An angle-dependent inverse-square term in two dimensions

(a) In polar coordinates in two dimensions, let K = −∇² + 4r² + V(θ)/r² with V = 1 − (1/5) cos θ (ħ²/2m = 1). Decide whether K is bounded below among states odd in θ, and if so enclose its lowest energy E₀ there.
(b) As in (a), with V = 1 − (1/2) cos θ.
(c) As in (a), with V = 1 − cos θ.

Bounds are rounded outwards (lower ones down, upper ones up). Gaps and percentages come from the rounded numbers as printed.

(a) Let Λ be the lowest level among states odd in θ of the angular operator H = −d²/dθ² + V. The radial problem has Λ/r², so by Hardy's inequality K is bounded below in this sector if Λ > 0, and not if Λ < 0. Writing ψ = f(θ) sin θ turns H into −Δ + V on f, where Δf = f″ + 2f′ cot θ, with weight sin²θ, and V gains the constant 1. With c = cos θ ∈ [−1, 1] and the constant 1 included, V = 2 − c/5.

For real W(θ), integrating ‖f′ + Wf‖² by parts gives H = A†A + U, with A = d/dθ + W and U = V + div W − W², where div W = W′ + 2W cot θ. As A†A ≥ 0, Λ ≥ inf U, and a number lies under U if the difference can be written with no negative term. With W = a sin θ, U = a²c² + (3a − 1/5)c + 2 − a², and inf U is largest near a = 0.0665. For W = (1/15) sin θ,
  div W = c/5 and W² = 1/225 − c²/225
  U = c²/225 + 449/225
  U − 449/225 = c²/225 ≥ 0
so Λ ≥ 449/225 > 1.99555.

Take f = 1 + c/15, so that f′ = −(1/15) sin θ. Averaging over the normalized measure, ⟨cⁿ⁺²⟩/⟨cⁿ⟩ = (n + 1)/(n + 4) and odd moments vanish, so ⟨c²⟩ = 1/4. Then
  norm = ⟨c²/225 + 2c/15 + 1⟩ = 1/900 + 1 = 901/900
  kinetic = ⟨−c²/225 + 1/225⟩ = −1/900 + 1/225 = 1/300
  potential = ⟨−c³/1125 − 4c²/225 + c/15 + 2⟩ = −1/225 + 2 = 449/225
and Λ ≤ (1/300 + 449/225)/(901/900) = 1799/901 < 1.99668.

So K is bounded below in this sector. Its Friedrichs extension has E₀ = 4(1 + √Λ), which increases with Λ: E₀ ≥ 4(1 + √(449/225)) = 4 + 4√449/15 > 9.65056 and E₀ ≤ 4(1 + √(1799/901)) < 9.65215.

So 9.65056 ≤ E₀ ≤ 9.65215, a gap of 0.016% of E₀ itself. Numerically (uncertified) E₀ ≈ 9.652142. On the same scale the lower bound misses it by 0.016%, and the upper by under 0.0001%.

(b) With c = cos θ ∈ [−1, 1] and the constant 1 included, V = 2 − c/2.

With W = a sin θ, U = a²c² + (3a − 1/2)c + 2 − a², and inf U is largest near a = 0.165. For W = (1/6) sin θ,
  div W = c/2 and W² = 1/36 − c²/36
  U = c²/36 + 71/36
  U − 71/36 = c²/36 ≥ 0
so Λ ≥ 71/36 > 1.97222.

Take f = 1 + c/6, so that f′ = −(1/6) sin θ. Averaging over the normalized measure, ⟨cⁿ⁺²⟩/⟨cⁿ⟩ = (n + 1)/(n + 4) and odd moments vanish, so ⟨c²⟩ = 1/4. Then
  norm = ⟨c²/36 + c/3 + 1⟩ = 1/144 + 1 = 145/144
  kinetic = ⟨−c²/36 + 1/36⟩ = −1/144 + 1/36 = 1/48
  potential = ⟨−c³/72 − c²/9 + c/6 + 2⟩ = −1/36 + 2 = 71/36
and Λ ≤ (1/48 + 71/36)/(145/144) = 287/145 < 1.97932.

So K is bounded below in this sector. Its Friedrichs extension has E₀ = 4(1 + √Λ), which increases with Λ: E₀ ≥ 4(1 + √(71/36)) = 4 + 2√71/3 > 9.61743 and E₀ ≤ 4(1 + √(287/145)) = 4 + 4√41615/145 < 9.62752.

So 9.61743 ≤ E₀ ≤ 9.62752, a gap of 0.10% of E₀ itself. Numerically (uncertified) E₀ ≈ 9.627442. On the same scale the lower bound misses it by 0.10%, and the upper by 0.00081%.

(c) With c = cos θ ∈ [−1, 1] and the constant 1 included, V = 2 − c.

With W = a sin θ, U = a²c² + (3a − 1)c + 2 − a², and inf U is largest near a = 0.319. For W = (1/3) sin θ,
  div W = c and W² = 1/9 − c²/9
  U = c²/9 + 17/9
  U − 17/9 = c²/9 ≥ 0
so Λ ≥ 17/9 > 1.8888.

Take f = 1 + c/3, so that f′ = −(1/3) sin θ. Averaging over the normalized measure, ⟨cⁿ⁺²⟩/⟨cⁿ⟩ = (n + 1)/(n + 4) and odd moments vanish, so ⟨c²⟩ = 1/4. Then
  norm = ⟨c²/9 + 2c/3 + 1⟩ = 1/36 + 1 = 37/36
  kinetic = ⟨−c²/9 + 1/9⟩ = −1/36 + 1/9 = 1/12
  potential = ⟨−c³/9 − 4c²/9 + c/3 + 2⟩ = −1/9 + 2 = 17/9
and Λ ≤ (1/12 + 17/9)/(37/36) = 71/37 < 1.9190.

So K is bounded below in this sector. Its Friedrichs extension has E₀ = 4(1 + √Λ), which increases with Λ: E₀ ≥ 4(1 + √(17/9)) = 4 + 4√17/3 > 9.4974 and E₀ ≤ 4(1 + √(71/37)) = 4 + 4√2627/37 < 9.5411.

So 9.4974 ≤ E₀ ≤ 9.5411, a gap of 0.46% of E₀ itself. Numerically (uncertified) E₀ ≈ 9.53976. On the same scale the lower bound misses it by 0.44%, and the upper by 0.014%.